Closing an energy window from both sides: 10 electrons in 8 orbitals of chloramine with its N–Cl bond stretched to 1.95 Å

Chloramine (ClH₂N, SMILES NCl), with its N–Cl bond stretched from 1.75 to 1.95 Å. Its heavy atoms lie in the xy plane. Bond lengths in Å: N–H3, N–H4 1.02. We keep 10 electrons in 8 localized RHF/def2-SVP orbitals, and freeze the other 16. Filled in the mean field: 1 = σ(N–H3), 2 = σ(N–H4), 3 = pz(Cl), 4 = p(Cl), 5 = σ(N–Cl). Empty: 6 = σ*(N–Cl), 7 = σ*(N–H3), 8 = σ*(N–H4).

H = Σ h_pq E_pq + ½ Σ (pq|rs)(E_pq E_rs − δ_qr E_ps), where E_pq = a_p†a_q + b_p†b_q, and a and b annihilate up and down electrons. Our bounds are for this finite model, defined by these rounded integrals, with h_pq = h_qp, (pq|rs) = (qp|rs) = (rs|pq) and all others zero. Repulsion integrals under 15 were replaced by their mean field. All energies are in millihartree.
h11 = −4327, h22 = −4327, h33 = −3620, h44 = −3611, h55 = −4314, h66 = −3940, h77 = −3161, h88 = −3161, h12 = −235, h13 = −27, h14 = 12, h15 = −118, h16 = −113, h17 = −517, h18 = −60, h23 = 27, h24 = 12, h25 = −118, h26 = −113, h27 = −60, h28 = −517, h45 = 2, h56 = −207, h57 = −41, h58 = −41, h67 = 12, h68 = 12, h78 = −10
(11|11) = 785, (11|22) = 487, (11|33) = 233, (11|44) = 231, (11|55) = 408, (11|66) = 455, (11|77) = 678, (11|88) = 454, (22|22) = 785, (22|33) = 233, (22|44) = 231, (22|55) = 408, (22|66) = 455, (22|77) = 454, (22|88) = 678, (33|33) = 534, (33|44) = 475, (33|55) = 398, (33|66) = 375, (33|77) = 221, (33|88) = 221, (44|44) = 536, (44|55) = 398, (44|66) = 375, (44|77) = 219, (44|88) = 219, (55|55) = 543, (55|66) = 511, (55|77) = 375, (55|88) = 375, (66|66) = 538, (66|77) = 419, (66|88) = 419, (77|77) = 656, (77|88) = 423, (88|88) = 656
(12|12) = 22, (15|15) = 22, (16|16) = 29, (17|17) = 165, (18|18) = 21, (25|25) = 22, (26|26) = 29, (27|27) = 21, (28|28) = 165, (34|34) = 30, (35|35) = 21, (36|36) = 17, (45|45) = 20, (46|46) = 17, (56|56) = 159, (67|67) = 20, (68|68) = 20, (78|78) = 18
(11|12) = 26, (11|17) = 58, (11|27) = 30, (11|28) = 118, (11|56) = 152, (11|57) = 21, (11|68) = −28, (22|12) = 26, (22|17) = 118, (22|18) = 30, (22|28) = 58, (22|56) = 152, (22|58) = 21, (22|67) = −28, (33|16) = 15, (33|17) = 20, (33|26) = 15, (33|28) = 20, (33|56) = −103, (44|16) = 15, (44|17) = 21, (44|26) = 15, (44|28) = 21, (44|56) = −104, (55|15) = 30, (55|16) = 26, (55|17) = 80, (55|25) = 30, (55|26) = 26, (55|28) = 80, (55|56) = 24, (55|78) = −16, (66|15) = 20, (66|16) = 18, (66|17) = 111, (66|25) = 20, (66|26) = 18, (66|28) = 111, (66|56) = 71, (66|78) = −18, (77|27) = 22, (77|28) = 109, (77|56) = 135, (77|57) = 18, (77|68) = −21, (88|17) = 109, (88|18) = 22, (88|56) = 135, (88|58) = 18, (88|67) = −21
(12|18) = 17, (12|27) = 17, (12|78) = 15, (15|16) = 24, (15|67) = 15, (16|67) = 20, (17|28) = 56, (17|56) = 59, (18|78) = 16, (25|26) = 24, (25|68) = 15, (26|68) = 20, (27|78) = 16, (28|56) = 59, (35|36) = −17, (45|46) = −17

We want a narrow window on the energy E of the lowest singlet. Is the lower bound or the trial state more at fault? The variational 2-RDM (two-electron reduced density matrix) lower bound, or bootstrap, is a semidefinite program. Its unknowns are the one- and two-body moments (expectation values), and it minimizes ⟨H⟩ under conditions that the true state meets. The moments that it finds, the minimizer, need not be those of any state. They can be taken real, and averaged over spin rotations. We start with the sum rules ⟨N⟩ = 10, ⟨E_pq N⟩ = 10⟨E_pq⟩ and ⟨S²⟩ = 0, and with ⟨O†O⟩ ≥ 0 for every O that removes two electrons (the P condition), adds two (Q) or moves one (G). At each step we try further conditions, going on to larger ones, up to a limit, if none gains much. We shortlist them by their results, and from that list keep the cheapest that gains at least two thirds as much as the best. We then try some larger trial states, and take the smallest that would gain more than that condition did. As if full CI were out of reach, we allow at most 999 coefficients.

For orbital 1, say, α1 = a1†a1, β1 = b1†b1, α1′ = 1 − α1, n1 = E11, m1 = 2 − n1, S1 is its spin, and z1, s1 and d1 project on zero, single and double occupation. A configuration lists the number of electrons in each orbital. The upper bound comes from a cheap configuration-interaction (CI) trial state, here CI in the configurations 22222000, 22220200, 02222020, 20222002, 12221110, 21221101 and 11222011, at −23547.494. Its main configurations, with their weights rounded down, are 22222000 95.9%, 22220200 2.1%, 02222020 0.61%, 20222002 0.61%, 12221110 0.24%, 21221101 0.24%. We start from the minimizer's likeliest configuration, and add others, now and later, in order of their gains in perturbation theory. Numbers are computed in floating point unless they are called proved. Proved bounds are rounded outwards. Unproved energies and gains can be off by 1 in their last digit, as we round them so that they add up. Working uses the printed numbers, an expectation value given without working uses the unrounded moments, and a 0 may be a small number rounded.

Step 1. P, Q and G give −23557.028, which leaves a gap of 9.534. We show a few of the moments, rounded, in units of 10⁻⁴. We mostly pick ones that differ a lot from the trial state's, or that a test below depends on.
moment | meaning | trial state | minimizer
m5 | holes in σ(N–Cl) | 485 | 611
n6 | electrons in σ*(N–Cl) | 485 | 643
m1n7 | holes in σ(N–H3) times electrons in σ*(N–H3) | 284 | 389
m2n7 | holes in σ(N–H4) times electrons in σ*(N–H3) | 15 | 80
m2n8 | holes in σ(N–H4) times electrons in σ*(N–H4) | 284 | 389
E21² | a pair from σ(N–H3) to σ(N–H4) | 0 | 83
E65² | a pair from σ(N–Cl) to σ*(N–Cl) | −2896 | −3197
Against the trial state, the minimizer changes the terms of H that move no electrons by +18.27. Among the others, it saves most on moving a pair from σ(N–Cl) to σ*(N–Cl) (−4.79), then a pair from σ(N–H3) to σ*(N–H3) (−3.57), then a pair from σ(N–H4) to σ*(N–H4) (−3.57).
With K = n6 + n7 + n8 electrons excited, ⟨K(K − 1)⟩/⟨K⟩ would be 1 for double excitations alone. It is 1.00 in the trial state and 1.61 in the minimizer, whose excitations come in larger bunches.

Erdahl's T1 condition is ⟨O†O + OO†⟩ ≥ 0 for any sum O of products of three annihilators. The three-body terms cancel. T2 is like T1, but for products of a creator followed by two annihilators. The negative eigenvalues of the whole T1 matrix, over spin orbitals, add up to −998 in those units, with most weight on products of the orbitals 567 (7%), 568 (7%), 127 (6%) and 128 (6%). Those of T2 add up to −5323, led by 6†56 (3%), 5†56 (3%), 1†56 (3%) and 2†56 (3%).

To find the numbered tests, we scan thousands of simple inequalities at the minimizer, and pick a few that it breaks, favouring short ones with a large estimated gain.

(1) An odd number of electrons in σ(N–H3), σ(N–H4) and σ*(N–H3) leaves a net spin. With Y = m1 + m2 − n7 − 1 and T = S1 + S2 + S7, Y + 2Tz is odd, so its square is at least 1, and averaging over rotations gives 3Y² + 4T² ≥ 3.
⟨Y²⟩ = ⟨1 − m1 − m2 + 3 n7 + 2 z1 + 2 z2 + 2 d7 + 2 m1m2 − 2 m1n7 − 2 m2n7⟩ = 10000 − 225 − 225 + 3(219) + 2(90) + 2(90) + 2(86) + 2(56) − 2(389) − 2(80) = 9913
⟨T²⟩ = ⟨¾ s1 + ¾ s2 + ¾ s7 + 2 S1·S2 + 2 S1·S7 + 2 S2·S7⟩ = ¾(45) + ¾(45) + ¾(46) + 2(−10) + 2(−31) + 2(9) = 38
⟨3Y² + 4T² − 3⟩ = 3(9913) + 4(38) − 30000 = −109, which is impossible. The trial state gives 1.8.

(2) This tests the amplitude for moving a pair from σ(N–H3) to σ(N–H4) with the T1 operators u = a2b2a8, v = a1b1a8 and w = a5b5a8, writing (u,v) for ⟨u†v + vu†⟩.
(u,u) = ⟨α2β2α8 + α2′β2′α8′⟩ = ⟨½ n8 + z2 − ½ m2n8⟩ = ½(219) + 90 − ½(389) = 5
(v,v) = ⟨α1β1α8 + α1′β1′α8′⟩ = ⟨½ n8 + z1 − ½ m1n8⟩ = ½(219) + 90 − ½(80) = 159.5
(w,w) = ⟨α5β5α8 + α5′β5′α8′⟩ = ⟨½ n8 + z5 − ½ m5n8⟩ = ½(219) + 274 − ½(151) = 308
(u,v) = ⟨a2†b2†b1a1⟩ = ⟨½ E21²⟩ = ½(83) = 41.5
(u,w) = ⟨a5†b5†b2a2⟩ = ⟨½ E52²⟩ = ½(54) = 27
(v,w) = ⟨a5†b5†b1a1⟩ = ⟨½ E51²⟩ = ½(54) = 27
For O = 14u − 3v − w, (O,O) = 196(5) + 9(159.5) + 308 − 84(41.5) − 28(27) + 6(27) = −1356.5, which is impossible. The trial state gives 1498.

Braces limit O to some orbitals. Three sets in braces give the orbitals for each of O's three factors. Doublet or quartet limits O to that spin. We can ask that a few orbitals have a positive reduced density matrix, with only the electron numbers and spins that the other orbitals can complete. Its higher moments are new unknowns, shared with any other condition on those orbitals.
A condition's cost is its number of Lagrange multipliers: one for an equation or inequality, and r(r + 1)/2 for each spin block with r rows, which makes 6304 for P, Q and G. Its least eigenvalue is that of its matrix at the current minimizer, in the moments' units, with a row for each distinct product of operators. Its gain is the rise in the bound when we add it and solve again. A density matrix has a row for each allowed state. Higher moments are chosen to make the least eigenvalue as large as possible, even where kept conditions share them.
To search for good orbitals for a type of condition, we estimate the gains of many choices, solve with up to three of the most promising, and list the best. Other candidates may just take the orbitals of a numbered test. In all we solve with 10 conditions, and list 7.
condition | cost | least eigenvalue | gain
(1) alone | 1 | – | 0.020
(1) for every choice of orbitals | 56 | – | 0.031
density matrices of {1,2,7}, {1,2,8} and {2,5,8} | 315 | −1.8 | 0.581
T2 on {2,5,8} | 423 | −16 | 0.130
T1 on {1,2,5,6,8} | 875 | −32 | 0.949
density matrix of {1,2,5,8} | 902 | −0.62 | 0.800
quartet T2 on {2,5,6,7,8}†{1,5,6,8}{2,5,6,8} | 1275 | −39 | 0.927
We keep T1 on {1,2,5,6,8}, and the gap falls to 8.585.

We can also lower the upper bound. The trial state has 10 coefficients, one for each spin-adapted configuration, and we try some with more.
trial state | coefficients | fall in energy
the same CI with 02220220, 20220202, 22221100 and 11220211 added | 15 | 2.091
the same CI with 02220220, 20220202, 22221100, 11220211, 20222200, 02222200, 11222020 and 11222002 added | 19 | 3.237
CI with no singly occupied orbital (DOCI) | 56 | −9.879
CISDTQ (up to four electrons moved from 22222000) | 901 | 5.906
We move to the same CI with 02220220, 20220202, 22221100 and 11220211 added, at −23549.585, and the gap falls to 6.494.

Step 2.
moment | meaning | trial state | minimizer
d6 | σ*(N–Cl) doubly occupied | 245 | 290
m1n6 | holes in σ(N–H3) times electrons in σ*(N–Cl) | 37 | 177
m1n7 | holes in σ(N–H3) times electrons in σ*(N–H3) | 302 | 385
n6n7 | electrons in σ*(N–Cl) times electrons in σ*(N–H3) | 37 | 156
E71² | a pair from σ(N–H3) to σ*(N–H3) | −1595 | −1748
⟨K(K − 1)⟩/⟨K⟩ is 1.44, against 1.04 in the trial state.

The negative eigenvalues of T1 add up to −656, led by 167 (11%), 127 (9%), 567 (8%) and 157 (6%). Those of T2 add up to −3576, led by 5†17 (4%), 6†17 (4%), 6†56 (3%) and 7†56 (3%).

(3) This tests the amplitude for moving a pair from σ(N–Cl) to σ*(N–Cl) with the T1 operators u = a1b1a7, v = a5b5a7 and w = a6b6a7.
(u,u) = ⟨α1β1α7 + α1′β1′α7′⟩ = ⟨½ n7 + z1 − ½ m1n7⟩ = ½(217) + 89 − ½(385) = 5
(v,v) = ⟨α5β5α7 + α5′β5′α7′⟩ = ⟨½ n7 + z5 − ½ m5n7⟩ = ½(217) + 266 − ½(125) = 312
(w,w) = ⟨α6β6α7 + α6′β6′α7′⟩ = ⟨1 − n6 − ½ n7 + d6 + ½ n6n7⟩ = 10000 − 638 − ½(217) + 290 + ½(156) = 9621.5
(u,v) = ⟨a5†b5†b1a1⟩ = ⟨½ E51²⟩ = ½(70) = 35
(u,w) = ⟨a6†b6†b1a1⟩ = ⟨½ E61²⟩ = ½(−603) = −301.5
(v,w) = ⟨a6†b6†b5a5⟩ = ⟨½ E65²⟩ = ½(−3178) = −1589
For O = 16u + 4v + w, (O,O) = 256(5) + 16(312) + 9621.5 + 128(35) + 32(−301.5) + 8(−1589) = −1986.5, which is impossible. The trial state gives 2302.

(4) This tests the amplitude for moving two electrons from σ(N–H3) and σ*(N–Cl) to σ(N–Cl) and σ*(N–H3) with the T2 operators u = b1†a1a7, v = b6†a1a6 and w = b6†a5a7.
(u,u) = ⟨α1β1′α7 + α1′β1α7′⟩ = ⟨½ m1 − z1 + ⅔ S1·S7⟩ = ½(223) − 89 + ⅔(−31) ≈ 1.8
(v,v) = ⟨α1α6β6′ + α1′α6′β6⟩ = ⟨½ n6 − d6 + ⅔ S1·S6⟩ = ½(638) − 290 + ⅔(8) ≈ 34
(w,w) = ⟨α5β6′α7 + α5′β6α7′⟩ = ⟨½ n7 + ¼ m5n6 − ¼ m5n7 − ¼ n6n7 + ⅓ S5·S6 + ⅓ S5·S7 + ⅓ S6·S7⟩ = ½(217) + ¼(1140) − ¼(125) − ¼(156) + ⅓(−43) + ⅓(3) + ⅓(−8) ≈ 307
(u,v) = ⟨−a7†b6†b1a6⟩ = ⟨−⅙ E71n6 − ⅓ E61E76⟩ = −⅙(−55) − ⅓(−11) ≈ 12.8
(u,w) = ⟨−a1†b6†b1a5⟩ = ⟨⅙ E65m1 − ⅓ E61E15⟩ = ⅙(16) − ⅓(−18) ≈ 8.7
(v,w) = ⟨a5†a7†a6a1⟩ = ⟨⅙ E51E76 − ⅙ E71E56⟩ = ⅙(−255) − ⅙(311) ≈ −94
For O = 3u − 3v − w, (O,O) = 9(1.8) + 9(34) + 307 − 18(12.8) − 6(8.7) + 6(−94) ≈ −217, which is impossible. The trial state gives 145. Mixing in 217/362 ≈ 60% of the trial state would repair it, so alone it can close at most that much of the gap.

T2′ extends T2 by letting each of its two squares add its own single annihilators, on any of the same orbitals, to O.
We solve with 11 conditions, and list 8.
condition | cost | least eigenvalue | gain
(4) alone | 1 | – | 0.067
(3) with any coefficients | 6 | −8.4 | 0.132
T2 on {1,6}†{1,5}{6,7} | 172 | −13 | 0.181
T1 on {1,5,6,7} | 220 | −27 | 0.577
quartet T2 on {1,5,6,7,8}†{1,6,7}{5,6,7} | 465 | −32 | 0.673
quartet T2 on {2,5,6,7,8}†{1,5,6,8}{2,5,6,8} | 1275 | −16 | 0.289
T2′ on {1,5,6,7}†{1,7}{1,5,6,7} | 1806 | −50 | 0.616
T2 on {1,5,6,7}†{1,5,6}{1,6,7} | 1896 | −43 | 0.625
We keep T1 on {1,5,6,7}, and the gap falls to 5.917.

trial state | coefficients | fall in energy
the same CI with 20222200 and 02222200 added | 17 | 0.649
the same CI with 20222200, 02222200, 11222020 and 11222002 added | 19 | 1.146
multireference CISD (up to two electrons moved from 22222000, 22220200 or 02222020) | 317 | 3.535
CI with at most two singly occupied orbitals | 476 | −9.470
We move to the same CI with 20222200 and 02222200 added, at −23550.234, and the gap falls to 5.268.

Step 3.
moment | meaning | trial state | minimizer
n6 | electrons in σ*(N–Cl) | 551 | 631
m1n7 | holes in σ(N–H3) times electrons in σ*(N–H3) | 301 | 363
m2n7 | holes in σ(N–H4) times electrons in σ*(N–H3) | 16 | 91
E21 | an electron from σ(N–H3) to σ(N–H4) | 0 | 56
E82² | a pair from σ(N–H4) to σ*(N–H4) | −1591 | −1725
Against the trial state, the minimizer changes the terms of H that move no electrons by +11.41. Among the others, it saves most on moving an electron from σ(N–H3) to σ(N–H4) (−2.27), then a pair from σ(N–H4) to σ*(N–H4) (−2.21), then a pair from σ(N–H3) to σ*(N–H3) (−2.15).
⟨K(K − 1)⟩/⟨K⟩ is 1.35, against 1.04 in the trial state.

The negative eigenvalues of T1 add up to −422, led by 127 (15%), 167 (7%), 268 (6%) and 568 (6%). Those of T2 add up to −2347, led by 8†17 (3%), 6†56 (3%), 6†17 (3%) and 5†17 (2%).

(5) An odd number of electrons in σ(N–H3), σ(N–H4) and σ*(N–H3) leaves a net spin. With Y = m1 + m2 − n7 − 1 and T = S1 + S2 + 2 S3 + S7, Y + 2Tz is odd, so 3Y² + 4T² ≥ 3.
⟨Y²⟩ = ⟨1 − m1 − m2 + 3 n7 + 2 z1 + 2 z2 + 2 d7 + 2 m1m2 − 2 m1n7 − 2 m2n7⟩ = 10000 − 215 − 216 + 3(211) + 2(82) + 2(82) + 2(81) + 2(58) − 2(363) − 2(91) = 9900
⟨T²⟩ = ⟨¾ s1 + ¾ s2 + 3 s3 + ¾ s7 + 2 S1·S2 + 4 S1·S3 + 2 S1·S7 + 4 S2·S3 + 2 S2·S7 + 4 S3·S7⟩ = ¾(52) + ¾(52) + 3(2) + ¾(50) + 2(−10) + 4(−1) + 2(−33) + 4(−1) + 2(6) + 4(0) = 39.5
⟨3Y² + 4T² − 3⟩ = 3(9900) + 4(39.5) − 30000 = −142, which is impossible. The trial state gives 2.7.

(6) This tests the amplitude for moving an electron from σ*(N–H3) to σ*(N–H4) with the T1 operators u = a1a2a7 and v = a1a2a8.
(u,u) = ⟨α1α2α7 + α1′α2′α7′⟩ = ⟨½ n7 + ¼ m1m2 − ¼ m1n7 − ¼ m2n7 + ⅓ S1·S2 + ⅓ S1·S7 + ⅓ S2·S7⟩ = ½(211) + ¼(58) − ¼(363) − ¼(91) + ⅓(−10) + ⅓(−33) + ⅓(6) ≈ −5.8, which is already impossible
(v,v) = ⟨α1α2α8 + α1′α2′α8′⟩ = ⟨½ n8 + ¼ m1m2 − ¼ m1n8 − ¼ m2n8 + ⅓ S1·S2 + ⅓ S1·S8 + ⅓ S2·S8⟩ = ½(214) + ¼(58) − ¼(66) − ¼(362) + ⅓(−10) + ⅓(4) + ⅓(−34) ≈ 1.2
(u,v) = ⟨a8†a7 − a8†a7α1′ − a8†a7α2′⟩ = ⟨½ E87 − ⅙ E87m1 − ⅙ E87m2 − ⅙ E81E17 − ⅙ E82E27⟩ = ½(−19) − ⅙(−20) − ⅙(−22) − ⅙(−15) − ⅙(−12) = 2
For O = 4u − v, (O,O) = 16(−5.8) + 1.2 − 8(2) ≈ −108, which is impossible. The trial state gives 1.9.

We solve with 11 conditions, and list 9.
condition | cost | least eigenvalue | gain
(5) alone | 1 | – | 0.020
(6) with any coefficients | 3 | −6.7 | 0.032
T1 on {1}{2}{7,8} | 13 | −6.7 | 0.032
quartet T2 on {1,5,6,7,8}†{1,6,7}{5,6,7} | 465 | −8.5 | 0.142
density matrix of {1,2,3,7} | 902 | −0.19 | 0.149
density matrices of {1,2,6,7} and {1,2,7,8} | 1804 | −0.50 | 0.571
quartet T2 on {1,5,6,7,8}†{1,6,7,8}{2,5,6,7,8} | 2485 | −14 | 0.557
T2 on {1,2,5,6,7,8}†{1,6}{5,6,7} | 2676 | −11 | 0.179
T2′ on {1,2,3,5,6,7,8}†{1,2}{7,8} | 2891 | −8.9 | 0.175
We keep the density matrices of {1,2,6,7} and {1,2,7,8}, and the gap falls to 4.697.

trial state | coefficients | fall in energy
the same CI with 11222020, 11222002, 21221200, 12221200, 00222022, 22202200, 22022200, 01221121 and 10221112 added | 28 | 1.926
multireference CISD (up to two electrons moved from 22222000, 22220200 or 02222020) | 317 | 2.886
CISDT (up to three electrons moved from 22222000) | 466 | 0.761
CISDTQ (up to four electrons moved from 22222000) | 901 | 3.166
We move to the same CI with 11222020, 11222002, 21221200, 12221200, 00222022, 22202200, 22022200, 01221121 and 10221112 added, at −23552.160, and the gap falls to 2.771.

Step 4.
moment | meaning | trial state | minimizer
n6 | electrons in σ*(N–Cl) | 579 | 627
n6n7 | electrons in σ*(N–Cl) times electrons in σ*(N–H3) | 39 | 84
n6n8 | electrons in σ*(N–Cl) times electrons in σ*(N–H4) | 39 | 90
E21 | an electron from σ(N–H3) to σ(N–H4) | 25 | 48
E65² | a pair from σ(N–Cl) to σ*(N–Cl) | −3095 | −3172
⟨K(K − 1)⟩/⟨K⟩ is 1.22, against 1.05 in the trial state.

The negative eigenvalues of T1 add up to −172, led by 167 (9%), 278 (7%), 178 (7%) and 566 (6%). Those of T2 add up to −1201, led by 6†56 (5%), 5†56 (3%), 6†28 (3%) and 2†28 (2%).

We solve with 9 conditions, and list 5.
condition | cost | least eigenvalue | gain
T2 on {2,5,6}†{2,6}{2,5,6,8} | 786 | −5.9 | 0.042
quartet T2 on {2,5,6,8}†{1,5,6,8}{2,5,6,8} | 820 | −5.7 | 0.122
T2 on {1,5,6,7} | 2380 | −6.5 | 0.063
quartet T2 on {1,5,6,7,8}†{1,6,7,8}{2,5,6,7,8} | 2485 | −8.9 | 0.266
T1 on {1,2,5,6,7,8} | 2695 | −7.7 | 0.337
We keep quartet T2 on {1,5,6,7,8}†{1,6,7,8}{2,5,6,7,8}, and the gap falls to 2.505.

trial state | coefficients | fall in energy
the same CI with 20222020, 02222002, 12222010 and 21222001 added | 32 | 0.616
CI with a fixed number of electrons in each group of orbitals (2 in {1,7}, 2 in {2,8}, 2 in {3}, 2 in {4}, 2 in {5,6}) | 37 | −1.528
multireference CISD (up to two electrons moved from 22222000, 22220200 or 02222020) | 317 | 0.960
CISDTQ (up to four electrons moved from 22222000) | 901 | 1.240
We move to the same CI with 20222020, 02222002, 12222010 and 21222001 added, at −23552.776, and the gap falls to 1.889.

Step 5.
moment | meaning | trial state | minimizer
n6 | electrons in σ*(N–Cl) | 582 | 622
m1n6 | holes in σ(N–H3) times electrons in σ*(N–Cl) | 50 | 87
n6n7 | electrons in σ*(N–Cl) times electrons in σ*(N–H3) | 39 | 73
E65² | a pair from σ(N–Cl) to σ*(N–Cl) | −3096 | −3158
E82E65 | electrons from σ(N–H4) to σ*(N–H4) and from σ(N–Cl) to σ*(N–Cl) | −1034 | −1103
Against the trial state, the minimizer changes the terms of H that move no electrons by +4.76. Among the others, it saves most on moving a pair from σ(N–Cl) to σ*(N–Cl) (−1.00), then two electrons from σ(N–H4) and σ(N–Cl) to σ*(N–Cl) and σ*(N–H4) (−0.82), then two electrons from σ(N–H3) and σ(N–Cl) to σ*(N–Cl) and σ*(N–H3) (−0.71).

The negative eigenvalues of T1 add up to −83, led by 566 (9%), 178 (7%), 278 (6%) and 378 (6%). Those of T2 add up to −670, led by 6†56 (4%), 5†56 (3%), 1†47 (3%) and 2†28 (3%).

We solve with 12 conditions, and list 8.
condition | cost | least eigenvalue | gain
density matrices of {1,3,7}, {1,4,7}, {2,5,6} and {2,5,8} | 420 | −0.23 | 0.024
T1 on {1,2,5,6,7} | 875 | −1.2 | 0.014
T2′ on {2,5,6}†{2,5,8}{2,6,8} | 1446 | −3.5 | 0.022
T2 on {1,2,5,8} | 2380 | −1.3 | 0.038
T1 on {1,2,5,6,7,8} | 2695 | −2.0 | 0.151
T2 on {1,2,5,6,7,8}†{5,6,8}{2,5,6,8} | 4761 | −3.1 | 0.036
quartet T2 on {1,2,5,6,8}†{1,3,5,6,7,8}{2,3,5,6,7,8} | 5565 | −4.2 | 0.155
T1 on {1,2,4,5,6,7,8} | 6958 | −3.1 | 0.186
We keep T1 on {1,2,5,6,7,8}, and the gap falls to 1.738.

trial state | coefficients | fall in energy
the same CI with 12220210 and 21220201 added | 34 | 0.103
the same CI with 12220210, 21220201, 11222200, 02221120 and 20221102 added | 37 | 0.199
CISD (up to two electrons moved from 22222000) | 136 | −2.001
CISDTQ (up to four electrons moved from 22222000) | 901 | 0.624
We move to the same CI with 12220210, 21220201, 11222200, 02221120 and 20221102 added, at −23552.975, and the gap falls to 1.539.

Step 6.
moment | meaning | trial state | minimizer
n6 | electrons in σ*(N–Cl) | 588 | 618
n6n7 | electrons in σ*(N–Cl) times electrons in σ*(N–H3) | 40 | 68
n6n8 | electrons in σ*(N–Cl) times electrons in σ*(N–H4) | 40 | 69
E65² | a pair from σ(N–Cl) to σ*(N–Cl) | −3107 | −3155
E82E65 | electrons from σ(N–H4) to σ*(N–H4) and from σ(N–Cl) to σ*(N–Cl) | −1034 | −1101

The negative eigenvalues of T1 add up to −66, led by 378 (10%), 566 (9%), 178 (7%) and 478 (7%). Those of T2 add up to −617, led by 6†56 (4%), 5†56 (3%), 1†47 (3%) and 2†28 (3%).

condition | cost | least eigenvalue | gain
density matrices of {1,2,3}, {1,3,7}, {1,4,7} and {2,3,8} | 420 | −0.19 | 0.011
quartet T2 on {2,5,6,8}†{1,3,5,6,7,8}{2,3,5,6,7,8} | 3570 | −3.0 | 0.072
T1 on {1,2,4,5,6,7,8} | 6958 | −3.6 | 0.035
T2 on {2,5,6,7,8}†{1,2,5,6}{1,2,5,7,8} | 14575 | −7.8 | 0.251
all of T1 | 15792 | −4.5 | 0.160
We keep T2 on {2,5,6,7,8}†{1,2,5,6}{1,2,5,7,8}, and the gap falls to 1.288.

trial state | coefficients | fall in energy
the same CI with 12221020 and 21221002 added | 39 | 0.055
the same CI with 12221020, 21221002, 21221110, 12221101, 22220110, 22220101, 00220222, 21222010 and 12222001 added | 48 | 0.205
multireference CISD (up to two electrons moved from 22222000 or 22220200) | 228 | −0.342
CISDTQ (up to four electrons moved from 22222000) | 901 | 0.425
We move to CISDTQ (up to four electrons moved from 22222000), at −23553.400, and the gap falls to 0.863.

We stop here, at our limit of six steps.

These six additions cost 22654. Leaving out each addition in turn would lose 0.000, 0.000, 0.075, 0.032, 0.100 and 0.251. So T1 on {1,2,5,6,8}, for one, could now be dropped. For comparison, with the last trial state, P, Q and G would leave 1.100 with all of T1 at a cost of 15792, or 0.139 with all of T2′ at a cost of 164856.

For the conditions that we kept, the Lagrange multipliers write H as a constant plus terms with nonnegative expectation values (a sum-of-squares certificate, too long to print). Rounding them and the trial state, checking in exact arithmetic and rounding the result outwards proves −23554.264 ≤ E ≤ −23553.399.
Evaluating the certificate in the trial state shows where the remaining gap is, rounded so as to add up: 0.014 in P, 0.104 in Q, 0.400 in G, 0.060 in the density matrices of {1,2,6,7} and {1,2,7,8}, 0.038 in quartet T2 on {1,5,6,7,8}†{1,6,7,8}{2,5,6,7,8}, 0.056 in T1 on {1,2,5,6,7,8} and 0.191 in T2 on {2,5,6,7,8}†{1,2,5,6}{1,2,5,7,8}. The other conditions have under 0.001 each. Full CI, which is affordable here, gives −23553.422, so 0.022 of the gap is the trial state's own error.